Width of the third band of the optical superlattice −0.8 cos 6x − cos 8x

An atom on the infinite line has H = −d²/dx² + V with V = −0.8 cos 6x − cos 8x, of period π, in recoil units. Bound the width of band 3, counting the lowest as 1.

Bounds are rounded outwards (lower ones down, upper ones up). Percentages, and bounds on the width for this V, come from the printed numbers.

V is even, so by Floquet theory gap n lies between the levels aₙ and bₙ that grow out of cos nx and sin nx. Band 3 runs from max(a₂, b₂) to min(a₃, b₃), and bounding all four as below shows that these are b₂ and a₃. Adding the amplitudes gives V ≥ v = −1.8.

b₂ is the lowest level among sin 2x, sin 4x, sin 6x, …, where
V sin 2x = 0.4 sin 4x + 0.5 sin 6x − 0.4 sin 8x − 0.5 sin 10x
V sin 4x = 0.4 sin 2x + 0.5 sin 4x − 0.4 sin 10x − 0.5 sin 12x
V sin 6x = 0.5 sin 2x − 0.4 sin 12x − 0.5 sin 14x
Twice the mean of f(H − E)g, for f and g up to sin 6x, is the matrix

  [4 − E, 0.4, 0.5]
  [0.4, 16.5 − E, 0]
  [0.5, 0, 36 − E]

At E = 3.98 its pivots in Gaussian elimination (exact in sign) are 0.0200, 4.52 and −2.60. As one is negative, min–max gives b₂ < 3.98. On the omitted waves H − E ≥ q² + v − E, where q ≥ 8 is the wave number. So the Schur complement is at least the matrix minus Σ uuᵀ/(q² + v − E), with u each wave's column of couplings. For the lower bound take E = 3.974:

omitted | u | denominator
sin 8x | (−0.4, 0, 0) | 64 − 1.8 − 3.974 = 58.226
sin 10x | (−0.5, −0.4, 0) | 100 − 1.8 − 3.974 = 94.226
sin 12x | (0, −0.5, −0.4) | 144 − 1.8 − 3.974 = 138.226
sin 14x | (0, 0, −0.5) | 196 − 1.8 − 3.974 = 190.226

The entries that change are
(1, 1): 0.026 − 0.16/58.226 − 0.25/94.226 ≈ 0.0205989
(1, 2): 0.4 − 0.2/94.226 ≈ 0.3978774
(2, 2): 12.526 − 0.16/94.226 − 0.25/138.226 ≈ 12.5224933
(2, 3): 0 − 0.2/138.226 ≈ −0.0014469
(3, 3): 32.026 − 0.16/138.226 − 0.25/190.226 ≈ 32.0235282

The pivots become 0.0206, 4.84 and 0.599. As none is negative, b₂ ≥ 3.974.

a₃ is the second level among cos x, cos 3x, cos 5x, …, where
V cos x = −0.4 cos 5x − 0.9 cos 7x − 0.5 cos 9x
V cos 3x = −0.4 cos 3x − 0.5 cos 5x − 0.4 cos 9x − 0.5 cos 11x
V cos 5x = −0.4 cos x − 0.5 cos 3x − 0.4 cos 11x − 0.5 cos 13x
Up to cos 5x the matrix is

  [1 − E, 0, −0.4]
  [0, 8.6 − E, −0.5]
  [−0.4, −0.5, 25 − E]

At E = 8.585 its pivots are −7.59, 0.0150 and −0.231. As two are negative, a₃ < 8.585. For the lower bound take E = 8.58:

omitted | u | denominator
cos 7x | (−0.9, 0, 0) | 49 − 1.8 − 8.58 = 38.62
cos 9x | (−0.5, −0.4, 0) | 81 − 1.8 − 8.58 = 70.62
cos 11x | (0, −0.5, −0.4) | 121 − 1.8 − 8.58 = 110.62
cos 13x | (0, 0, −0.5) | 169 − 1.8 − 8.58 = 158.62

The entries that change are
(1, 1): −7.58 − 0.81/38.62 − 0.25/70.62 ≈ −7.604514
(1, 2): 0 − 0.2/70.62 ≈ −0.002832
(2, 2): 0.02 − 0.16/70.62 − 0.25/110.62 ≈ 0.015474
(2, 3): −0.5 − 0.2/110.62 ≈ −0.501808
(3, 3): 16.42 − 0.16/110.62 − 0.25/158.62 ≈ 16.416978

The pivots become −7.60, 0.0155 and 0.176. As only one is negative, a₃ ≥ 8.58.

So 4.6 ≤ a₃ − b₂ ≤ 4.611. With other numbers of waves in each sector:

waves | b₂ | a₃ | uncertainty/width | time
2 | [3.973, 3.988] | [8.578, 8.601] | 0.83% | 3 ms
3 | [3.9741, 3.9795] | [8.5801, 8.5848] | 0.22% | 2 ms
4 | [3.9742, 3.9768] | [8.5801, 8.5848] | 0.16% | 2 ms
5 | [3.9742782, 3.9742821] | [8.5802, 8.5826] | 0.052% | 2 ms
6 | [3.97427829, 3.97427857] | [8.5802593, 8.5802610] | 4.3×10⁻⁵% | 2 ms

The width therefore lies in [4.60598073, 4.60598271], about 92% of the free value 9 − 4.

A band's Wannier function is centred on x = 0 if its two edges have the same parity, and on π/2 otherwise (Kohn, Zak). Certified with up to 24 waves, and rounded outwards:

band | bottom | top | centre
1 | a₀ ≥ −0.01674 | a₁ ≤ 0.97334 | 0
2 | b₁ ≥ 0.98998 | a₂ ≤ 3.97294 | π/2
3 | b₂ ≥ 3.97427 | a₃ ≤ 8.58027 | π/2
4 | b₃ ≥ 9.37966 | a₄ ≤ 15.51021 | π/2
5 | b₄ ≥ 16.50874 | a₅ ≤ 25.01860 | π/2

Changing one amplitude:

amplitude of cos 8x | width of band 3
1 | [4.60, 4.61]
0 | [4.61, 4.62]
−0.5 | [4.61, 4.62]
−1 | [4.60, 4.61]
−2 | [4.58, 4.59]
−3 | [4.54, 4.55]